Bose–Hubbard model on the cross-linked ladder at fixed chemical potential: moment bootstrap

Each site of the infinite cross-linked ladder (two legs, with both diagonals in every square) holds any number of bosons, n = b†b. A site has 2 leg bonds, 1 rung bond and 2 diagonal bonds.
H = −Σ_leg (b_i†b_j + h.c.) − 2 Σ_rung (b_i†b_j + h.c.) − Σ_diagonal (b_i†b_j + h.c.) + 4 Σ n_i(n_i − 1) − 10 Σ n_i.
Bound e, the lowest energy per site over all particle numbers.

Bounds and proved ranges are rounded outwards (lower ends down, upper ends up). Gaps come from the rounded bounds.

For a first lower bound, dropping (b_i − b_j)†(b_i − b_j) ≥ 0 from every bond leaves 4n(n − 1) − 16n on each site. For n = 0, 1, 2, … this convex function starts 0, −16, −24, −24, −16, so e ≥ −24.

Trial states give the upper bounds −19.855 from a mean-field product with ⟨n⟩ = 2.32 and |⟨b⟩| = 1.43; −20.027 from a product of clusters of 4 sites; −20.120, −20.179, −20.193 and −20.193 from matrix-product states of bond dimension 2, 4, 8 and 12.

The bootstrap works with the moments of a large periodic lattice's ground state, which stays a ground state when averaged over the space group, complex conjugation and the global phase. Let 1 be a neighbour of site 0 across a leg bond, 2 be a neighbour across a rung bond and 3 be a neighbour across a diagonal bond, and average over the choices. Then
e = −10⟨n⟩ + 4⟨b†²b²⟩ − 2⟨b₀†b₁⟩ − 2⟨b₀†b₂⟩ − 2⟨b₀†b₃⟩.
Minimizing this under constraints that the ground state obeys gives a lower bound. For any operators O, the matrix ⟨O†O′⟩ is positive (positivity), and ⟨[H, O]⟩ = 0 (stationarity). As no O can lower the energy, the matrix G(O, O′) = ½⟨O†[H, O′] + O′†[H, O]⟩ is positive too (stability). For example,
G(b, b) = 10⟨n⟩ − 8⟨b†²b²⟩ + 2⟨b₀†b₁⟩ + 2⟨b₀†b₂⟩ + 2⟨b₀†b₃⟩
G(b†, b†) = −10 + 6⟨n⟩ + 8⟨b†²b²⟩ − 2⟨b₀†b₁⟩ − 2⟨b₀†b₂⟩ − 2⟨b₀†b₃⟩
G(n, n) = 2⟨b₀†b₁⟩ + 2⟨b₀†b₂⟩ + 2⟨b₀†b₃⟩
G(b², b²) = 12⟨b†²b²⟩ − 16⟨b†³b³⟩ + 4⟨b₀†²b₀b₁⟩ + 4⟨b₀†²b₀b₂⟩ + 4⟨b₀†²b₀b₃⟩
G(b†b², b†b²) = 2⟨b†²b²⟩ − 14⟨b†³b³⟩ − 8⟨b†⁴b⁴⟩ + 4⟨b₀†²b₀b₁⟩ + 4⟨b₀†²b₀b₂⟩ + 4⟨b₀†²b₀b₃⟩ + 2⟨b₀†³b₀²b₁⟩ + 2⟨b₀†³b₀²b₂⟩ + 2⟨b₀†³b₀²b₃⟩
G(b†², b†²) = −24 + 48⟨n⟩ + 84⟨b†²b²⟩ + 16⟨b†³b³⟩ − 8⟨b₀†b₁⟩ − 8⟨b₀†b₂⟩ − 8⟨b₀†b₃⟩ − 4⟨b₀†²b₀b₁⟩ − 4⟨b₀†²b₀b₂⟩ − 4⟨b₀†²b₀b₃⟩
G(b, b†b²) = 2⟨b†²b²⟩ − 8⟨b†³b³⟩ + 2⟨b₀†²b₀b₁⟩ + 2⟨b₀†²b₀b₂⟩ + 2⟨b₀†²b₀b₃⟩

The first rung is positivity for the operators 1, b₀², b₀³, and b, b† and n on site 0 and its 5 neighbours. Later rungs add stationarity and stability, which grow with the moments in use, and these groups of operators with their adjoints (not counting any that the first rung has):
hops (10 operators): b_i†b_j, n_j on bonds at site 0
far (48 operators): b within seven steps
cubics (52 operators): b_i, n_i b_i, n_i b_j, b_i†b_j² on the hops' bonds
pairs (21 operators): b_i², b_i b_j there
quartics (31 operators): b_i†²b_i², b_i†²b_i b_j, n_i n_j there
integers: ⟨O†(n₀ − m)(n₀ − m − 1)O′⟩ is positive, for m = 0…3 and O of degree 2 or less
Each dual certificate is checked in interval arithmetic. Its residual is controlled by a priori bounds ⟨b†ᵏbᵏ⟩ ≤ 3.0, 6.0, 11, 14, … for k = 1, 2, …, which follow from G(bᵏ, bᵏ) ≥ 0.

Each row keeps the earlier constraints. Where there was a choice, the first column shows the gap that each candidate would leave, and the best was taken. Gaps to −20.193 are relative to the size of the best trial state's hopping energy, which is 12.4.
gap if added | added | moments | largest matrix | e ≥ | gap | seconds (other candidates excluded)
– | first rung | 13 | 7 | −25.001 | 39% | 0.03
– | stationarity and stability | 20 | 7 | −25.001 | 39% | 0.03
hops 5.2%, far 39%, cubics 8.0%, pairs 39%, quartics 25%, integers 31% | hops | 124 | 17 | −20.843 | 5.2% | 0.1
far 5.2%, cubics 3.3%, pairs 3.5%, quartics 2.6%, integers 5.2% | quartics | 344 | 48 | −20.510 | 2.6% | 0.3
far 2.5%, cubics 2.1%, pairs 2.6%, integers 2.5% | cubics | 764 | 48 | −20.455 | 2.1% | 2
far 1.1%, pairs 2.1%, integers 2.1% | far | 1522 | 56 | −20.329 | 1.1% | 10
pairs 1.1%, integers 1.1% | pairs | 1522 | 56 | −20.329 | 1.1% | 9
– | integers | 1522 | 56 | −20.327 | 1.1% | 12
The last rung has 225 stationarity equations. Its gap is 3.6% without stability, 2.5% without cubics, 2.2% without quartics, 2.1% without far, 2.0% without hops, 1.2% without stationarity and still 1.1% without pairs or without integers.

Some optimal moments of the first and last rungs follow. They are uncertified, and quantities at an optimum use their unrounded values. Extremizing a moment on the last rung, with the energy held below the best trial state's, proves a range for it. A dash marks a first-rung moment that isn't in e, or a range that wasn't calculated.
moment | first rung | last rung | proved range
⟨n⟩ | 2.50 | 2.33 | 2.25 to 2.41
⟨b†²b²⟩ | 3.75 | 3.83 | 3.56 to 4.16
⟨b₀†b₁⟩ | 2.50 | 2.05 | 1.94 to 2.12
⟨b₀†b₂⟩ | 2.500 | 2.104 | –
⟨b₀†b₃⟩ | 2.500 | 2.048 | –
⟨n₀n₁⟩ | – | 5.297 | –
⟨b†³b³⟩ | – | 4.136 | –
At the last optimum, G(b, b†b²)² ≤ G(b, b) G(b†b², b†b²) reads 1.11² ≤ 4.99 × 8.18. The density is strictly between 2 and 3, which excludes a Mott insulator of integer filling. In all, −20.327 ≤ e ≤ −20.193. Fitted to the last rung's moments, the operator A ≈ b₀ + 0.58n₀b₀ − 0.24 Σ_leg b_j − 0.72 Σ_rung b_j − 0.24 Σ_diagonal b_j + 0.026n₀ Σ_leg b_j + 0.1n₀ Σ_rung b_j + 0.026n₀ Σ_diagonal b_j − 0.072 Σ_leg n_j b_j − 0.18 Σ_rung n_j b_j − 0.072 Σ_diagonal n_j b_j has ⟨A†A⟩ = 0.0034 before rounding, against 2.3 for its first term alone, so its square is a nearly tight constraint.

With stationarity, stability, hops, quartics and cubics added, at other chemical potentials:
coefficient of Σ n | e ≥ | trial state's e | ⟨n⟩
−6 | −12.14 | −11.90 | 1.69 to 1.93
−8 | −16.04 | −15.79 | 1.95 to 2.19
−12 | −25.39 | −25.11 | 2.47 to 2.70
−14 | −30.84 | −30.53 | 2.72 to 2.95